The best shape of cluster for the spinless t–V model on the martini lattice at n = 3/8

Spinless fermions move on an infinite two-dimensional lattice with sites A, B, C and D in each cell. Each cell's bonds, with the far end's cell offset in brackets, are of two types:
  α (spokes): A–B, C–A(1,0), D–A(0,1)
  β (triangles): B–C, B–D, C–D
Each site has three bonds.

  H = Σ_bonds [−t T_ij + V n_i n_j],

with T_ij = c†_i c_j + h.c. and n_i = c†_i c_i. Here t = 1 and V = 1.5. There are n = 3/8 fermions per site, or 3/2 per cell, and e is the ground-state energy per site.

Which of these clusters of eight sites gives the highest lower bound on e? Sites are named by position, so B10 is site B of cell (1,0).
  (a) C01 C02 D10 A11 B11 D11 A12 B12
  (b) A01 B01 C01 A10 B10 D10 A11 B11
  (c) C00 D00 A01 B01 C01 A10 B10 D10
  (d) B01 C01 D01 A02 B02 D10 A11 B11
  (e) A01 B01 C01 D01 A10 B10 D10 A11
  (f) A01 B01 C01 D01 B10 D10 A11 B11
  (g) B01 C01 D01 B10 D10 A11 B11 D11
  (h) A01 B01 C01 D01 B10 C10 D10 A11
  (i) B01 C01 D01 B10 C10 D10 A11 B11

Bounds are rounded outwards (lower ones down, upper ones up). Gaps come from the printed numbers.

Averaging a ground state over the lattice's symmetries keeps its energy and gives equivalent terms equal means. The equivalent sites are B ~ C ~ D. So if a cluster operator h has the same total coefficient, for each type of term, as one cell of H − μ Σ n_i, then 4e − 1.5μ = ⟨h⟩, which is at least the lowest level λ of h over all sectors of particle number. Each bound has its own best μ, and a cluster's means refer to a mixture of the lowest states of h with the right density. A cell has three α bonds and three β bonds, so with the sites numbered as listed, equal weights are:
cluster | bonds | shape | weight of a bond (α, β) | of a site (A, B)
(a) | α 14 27 34 45 67 78, β 56 | tree | 1/2, 3 | 1/2, 1/2
(b) | α 12 37 45 67 78, β 23 56 | tree | 3/5, 3/2 | 1/3, 3/5
(c) | α 16 23 34 67, β 12 45 78 | path | 3/4, 1 | 1/2, 1/2
(d) | α 27 34 45 67 78, β 12 13 23 | triangle, five dangling sites | 3/5, 1 | 1/2, 1/2
(e) | α 12 38 56 78, β 23 24 34 67 | triangle, five dangling sites | 3/4, 3/4 | 1/3, 3/5
(f) | α 12 37 67 78, β 23 24 34 56 | triangle, five dangling sites | 3/4, 3/4 | 1/2, 1/2
(g) | α 26 56 67, β 12 13 23 45 78 | triangle, five dangling sites | 1, 3/5 | 1, 3/7
(h) | α 12 38 78, β 23 24 34 56 57 67 | two triangles, one dangling site | 1, 1/2 | 1/2, 1/2
(i) | α 27 67 78, β 12 13 23 45 46 56 | two triangles, one dangling site | 1, 1/2 | 1, 3/7

Upper bounds come from trial states. Uncorrelated sites, filled at random, have energy 81/256. A Hartree–Fock state with about equal densities on equivalent sites gives e ≤ −0.5622. Separate strips holding 17/18 of the bonds, in matrix-product states of bond dimension 50, give e ≤ −0.5495. A gap is the distance from a lower bound to −0.5622, relative to the energy 81/256 + 0.5622 ≈ 0.8786 gained over the uncorrelated sites.

Each bound is at its best μ. N lists the particle numbers in one optimal mixture, with uncertified probabilities.
cluster | equal weights | optimized weights | gap | N | seconds
(a) | −1.0372 | −0.8787 | 36% | 2 (0.170), 3 (0.745), 5 (0.085) | 0.1
(b) | −0.9057 | −0.8688 | 35% | 2 (0.30), 3 (0.70) | 0.2
(c) | −0.9192 | −0.8855 | 37% | 3 | 0.2
(d) | −0.8304 | −0.6686 | 12% | 2 (0.22), 3 (0.56), 4 (0.22) | 0.4
(e) | −0.7805 | −0.7020 | 16% | 3 (0.85), 4 (0.15) | 0.4
(f) | −0.7740 | −0.6673 | 12% | 2 (0.278), 3 (0.445), 4 (0.277) | 0.3
(g) | −0.7824 | −0.6910 | 15% | 2 (0.09), 3 (0.91) | 0.2
(h) | −0.7917 | −0.6793 | 13% | 2 (0.20), 3 (0.62), 4 (0.16), 5 (0.02) | 0.2
(i) | −0.7751 | −0.6677 | 12% | 2 (0.18), 3 (0.73), 4 (0.09) | 0.2

Cluster (f) is best either way. More bonds do not settle it: (h) has 9, against 8 in (f). Reweighting helps (d) most, by 0.1618.

The weights of (c), at μ = 0.06, round to
  h = −2.62(T_16 + T_23)/2 − 0.38(T_34 + T_67)/2 − 2.78 T_12 − 0.22(T_45 + T_78)/2 + 3.21(n_1 n_6 + n_2 n_3)/2 + 1.29(n_3 n_4 + n_6 n_7)/2 + 4.36 n_1 n_2 + 0.14(n_4 n_5 + n_7 n_8)/2 − 0.06(n_3 + n_6)/2 − 0.44(n_1 + n_2)/2 + 0.14(n_4 + n_7)/2 + 0.12(n_5 + n_8)/2.
With 0, 1, 2, … fermions the lowest levels are about 0.00, −3.50, −3.611, −3.632, −3.50, −3.19, −2.28, −0.03, 8.76. The proved minimum gives e ≥ [−3.6317 + 0.06 × 1.5]/4 ≥ −0.8855.

For (f), at μ = 0.65, h is the sum over rows of the coefficient times the average of the operators.
operators | equal share | mean at equal shares (uncertified) | optimized coefficient, rounded
T_ij on α bonds, total −3:
  T_12 | 1/4 | 0.46 | −0.78
  T_37 | 1/4 | 0.31 | −1.41
  T_67 | 1/4 | 0.31 | −0.47
  T_78 | 1/4 | 0.82 | −0.34
T_ij on β bonds, total −3:
  T_23 | 1/4 | 0.54 | −1.63
  T_24 | 1/4 | 0.65 | −0.53
  T_34 | 1/4 | 0.48 | −0.74
  T_56 | 1/4 | 0.91 | −0.1
n_i n_j on α bonds, total 4.5:
  n_1 n_2 | 1/4 | 0.005 | 1.27
  n_3 n_7 | 1/4 | 0.05 | 1.98
  n_6 n_7 | 1/4 | 0.09 | 0.61
  n_7 n_8 | 1/4 | 0.02 | 0.64
n_i n_j on β bonds, total 4.5:
  n_2 n_3 | 1/4 | 0.02 | 1.63
  n_2 n_4 | 1/4 | 0.002 | 1.26
  n_3 n_4 | 1/4 | 0.01 | 1.51
  n_5 n_6 | 1/4 | 0.02 | 0.1
n_i on A, total −0.65:
  n_1 | 1/2 | 0.16 | −0.18
  n_7 | 1/2 | 0.37 | −0.47
n_i on B, C and D, total −1.95:
  n_2 | 1/6 | 0.40 | −0.39
  n_3 | 1/6 | 0.25 | −0.36
  n_4 | 1/6 | 0.27 | −0.89
  n_5 | 1/6 | 0.60 | 0.04
  n_6 | 1/6 | 0.40 | −0.1
  n_8 | 1/6 | 0.55 | −0.25
The levels are about 0.00, −2.96, −3.645, −3.646, −3.641, −3.45, −2.66, −0.004, 6.40. The proved minimum gives e ≥ [−3.6465 + 0.65 × 1.5]/4 ≥ −0.6679. A separate certificate, not shown, has less rounded coefficients, and its own minimum over all particle numbers gives −0.6673. Equal weights let ⟨T_78⟩ exceed ⟨T_67⟩ by 0.51, and the optimum brings both to about 0.53.

The gap 0.1051 of (f) splits among the terms of H by the difference of their uncertified means:
term | coefficient per site | mean in the bound | in the best trial state | part of the gap
T_ij on α bonds | −0.75 | 0.534 | 0.466 | 0.051
T_ij on β bonds | −0.75 | 0.509 | 0.520 | −0.008
n_i n_j on α bonds | 1.125 | 0.059 | 0.101 | 0.047
n_i n_j on β bonds | 1.125 | 0.044 | 0.057 | 0.015

Two shapes can share H, each adding its own λ. Pairing (f) with (i) gives −0.6666, and pairing it with (a), (b), (c), (d), (e), (g) or (h) gains nothing at this precision.

Result: −0.6666 ≤ e ≤ −0.5622, a gap of 12%. The lower bound comes from pairing (f) with (i), by a separate certificate that is not shown.

With V set to zero, the optimized bounds become (a) −0.9330, (b) −0.9236, (c) −0.9404, (d) −0.8021, (e) −0.8233, (f) −0.8015, (g) −0.8201, (h) −0.8070 and (i) −0.8015, so now (f) and (i) tie for best.